Lehmann's bounds on four ¹A₁′ levels of two electrons on five charges 3/2 (regular pentagon, R = 1.5 bohr)

Two electrons move in the continuum around fixed point charges: X(1), X(2), X(3), X(4) and X(5) go round a regular pentagon of side R, where R = 1.5. In atomic units Ĥ = h₁ + h₂ + 1/r₁₂, with h = −∇²/2 − (3/2)/r_X(1) − (3/2)/r_X(2) − (3/2)/r_X(3) − (3/2)/r_X(4) − (3/2)/r_X(5). Energies omit the Coulomb energy among the centres, 5·(9/4)/1.5 + 5·(9/4)/2.427 ≈ 12.135. The point group is D5h, with X(1) at (1.28, 0, 0) and the others placed by symmetry. In the sector ¹A₁′ (totally symmetric), the levels are E₀ ≤ E₁ ≤ …, with each multiplet counted once. Enclose the lowest few together.

Energy bounds are rounded outwards (lower ones and ρ down, upper ones up), and certified gaps are rounded up. Heights above E₀ and their percentages come from the printed bounds.

The states of h below −1.52 are counted by the eigenvalues above 1 of its Birman–Schwinger kernel. Expanding that in 1425 Sturmians, with a bound on the rest, shows that eigenvalue number 24 is at most 0.965, so there are only 23: 4×a₁′ + 3×e₁′ + 3×e₂′ + 3×a₂″ + e₁″ + e₂″. Gaussian orbitals |i⟩ approximate those, and e₁″ + 2×a₁′ + e₁′ + e₂′ more allow for correlation. Bounds on their residuals prove h ≥ Σ eᵢ|i⟩⟨i| − 1.52(1 − P), where P projects on all 31. These are the main ones used below, with their radius about the centre of charge and their e:

orbital | √⟨r²⟩ | e
1a₁′ | 1.24 | −5.010
1e₁′ | 1.46 | −4.282
1e₂′ | 1.67 | −3.313
2a₁′ | 1.9 | −2.772
3a₁′ | 2.3 | −2.325
2e₁′ | 2.7 | −2.137
4a₁′ | 3.4 | −1.652

Without repulsion a configuration has its bare energy, the sum of its e. A state with an electron outside P is only known to lie above −5.010 − 1.52 = −6.530, a ceiling on every bound from these orbitals. Bazley's projection restores part of the repulsion: by Cauchy–Schwarz, 1/r₁₂ is at least the operator that is (Q r₁₂ Q)⁻¹ on a set Q of configurations and 0 elsewhere, so that replacement lowers every level.

Alone in Q, a configuration is lifted by 1/⟨r₁₂⟩, which is less than its true ⟨1/r₁₂⟩, while the others stay at their bare energies. The lowest few are:

sector | configuration | bare | ⟨r₁₂⟩ | bare + 1/⟨r₁₂⟩ | ⟨1/r₁₂⟩
¹A₁′ | (1a₁′)² | −5.010 − 5.010 = −10.020 | 1.616 | −9.40 | 0.794
¹A₁′ | (1e₁′)² | −4.282 − 4.282 = −8.564 | 1.833 | −8.02 | 0.815
¹A₁′ | 1a₁′ 2a₁′ | −5.010 − 2.772 = −7.782 | 2.025 | −7.29 | 0.715
¹A₁′ | 1a₁′ 3a₁′ | −5.010 − 2.325 = −7.335 | 2.412 | −6.92 | 0.509
¹A₁′ | 1a₁′ 4a₁′ | −5.010 − 1.652 = −6.662 | 3.369 | −6.37 | 0.413
¹A₁′ | (1e₂′)² | −3.313 − 3.313 = −6.626 | 1.996 | −6.12 | 0.741
¹A₁′ | 1e₁′ 2e₁′ | −4.282 − 2.137 = −6.419 | 2.791 | −6.06 | 0.527

That projection supplies a ρ ≤ Eₙ. Take the lowest n Ritz functions ψ of K correlated Gaussians, with upper bounds λ and residuals r = (Ĥ − λ)ψ. If their matrix of (Ĥ − x)(Ĥ − ρ) has k negative eigenvalues, then at least k levels lie between x and ρ, so Eₙ₋ₖ > x. That is Lehmann's bound. Even with half its kinetic energy, h is certified to stay above −6.4. So with T the electrons' kinetic energy and any s > 0, Ĥ + c ≥ (T + s)/2 for c = 12.8 + s/2. Dividing the product by Ĥ + c gives a weighted bound, in which (ρ + c)μ takes the place of ‖r‖² when x is near λ, for a certified μ ≥ 2⟨r|(T + s)⁻¹|r⟩. For comparison, "one by one" estimates the gap from applying that to single functions from the top down, each taking as its ρ the better of the result for the level above and Bazley's bound on it.

¹A₁′ has 6·7/2 (a₁′⊗a₁′) + 4·5/2 (e₁′⊗e₁′) + 4·5/2 (e₂′⊗e₂′) + 3·4/2 (a₂″⊗a₂″) + 2·3/2 (e₁″⊗e₁″) + 1·2/2 (e₂″⊗e₂″) = 51 configurations. With Q made from the lowest orbitals:

orbitals | size of Q | E₀ ≥ | E₁ ≥ | E₂ ≥ | E₃ ≥ | E₄ ≥
1 | 1 | −9.402 | −8.564 | −7.782 | −7.335 | −6.662
3 | 2 | −9.368 | −7.943 | −7.782 | −7.335 | −6.662
5 | 3 | −9.365 | −7.906 | −7.782 | −7.335 | −6.662
6 | 4 | −9.361 | −7.905 | −7.782 | −7.335 | −6.662
9 | 7 | −9.343 | −7.895 | −7.335 | −7.235 | −6.662
14 | 14 | −9.338 | −7.878 | −7.226 | −6.901 | −6.662
23 | 30 | −9.334 | −7.870 | −7.200 | −6.894 | ceiling
26 | 37 | −9.330 | −7.866 | −7.200 | −6.878 | ceiling
31 | 51 | −9.324 | −7.850 | −7.173 | −6.877 | ceiling

Take n = 4, ρ = −6.53, s = 2 and c = 13.8. In brackets is each Ritz value's gap to its weighted lower bound, with both rounded outwards:

K | λ₀ | λ₁ | λ₂ | λ₃ | seconds
4 | −9.137 (2.812) | −7.575 (2.283) | −7.005 (2.486) | −6.653 (2.638) | 0.2
8 | −9.256 (0.288) | −7.727 (1.228) | −7.087 (1.381) | −6.786 (1.321) | 0.5
16 | −9.292 (0.072) | −7.778 (0.275) | −7.121 (0.836) | −6.830 (0.604) | 2.5
32 | −9.302 (0.013) | −7.793 (0.057) | −7.139 (0.150) | −6.852 (0.224) | 7.2
64 | −9.3040 (0.0024) | −7.7972 (0.0088) | −7.143 (0.020) | −6.856 (0.042) | 23
128 | −9.30438 (0.00031) | −7.7977 (0.0013) | −7.1440 (0.0029) | −6.8577 (0.0064) | 79

At K = 128, the certified gaps compare with the estimates from the matrix's diagonal alone:

level | ‖r‖²/(ρ − λ) | unweighted gap | μ(ρ + c)/(ρ − λ) | weighted gap | one by one
E₀ | 0.153/2.77438 ≈ 0.055 | 0.057 | 0.000117·7.27/2.77438 ≈ 0.00031 | 0.00031 | 0.00047
E₁ | 0.210/1.2677 ≈ 0.17 | 0.17 | 0.000209·7.27/1.2677 ≈ 0.0012 | 0.0013 | 0.0021
E₂ | 0.174/0.6140 ≈ 0.28 | 0.31 | 0.000231·7.27/0.6140 ≈ 0.0027 | 0.0029 | 0.0057
E₃ | 0.174/0.3277 ≈ 0.53 | 0.51 | 0.000283·7.27/0.3277 ≈ 0.0063 | 0.0064 | 0.0063

level | leading configurations (uncertified) | best enclosure | height above E₀
E₀ | (1a₁′)² 96% | [−9.30469, −9.30438] | —
E₁ | (1e₁′)² 92% | [−7.7990, −7.7977] | [1.50538, 1.50699] (±0.053%)
E₂ | 1a₁′ 2a₁′ 91% | [−7.1469, −7.1440] | [2.15748, 2.16069] (±0.074%)
E₃ | 1a₁′ 3a₁′ 95% | [−6.8641, −6.8577] | [2.44028, 2.44699] (±0.14%)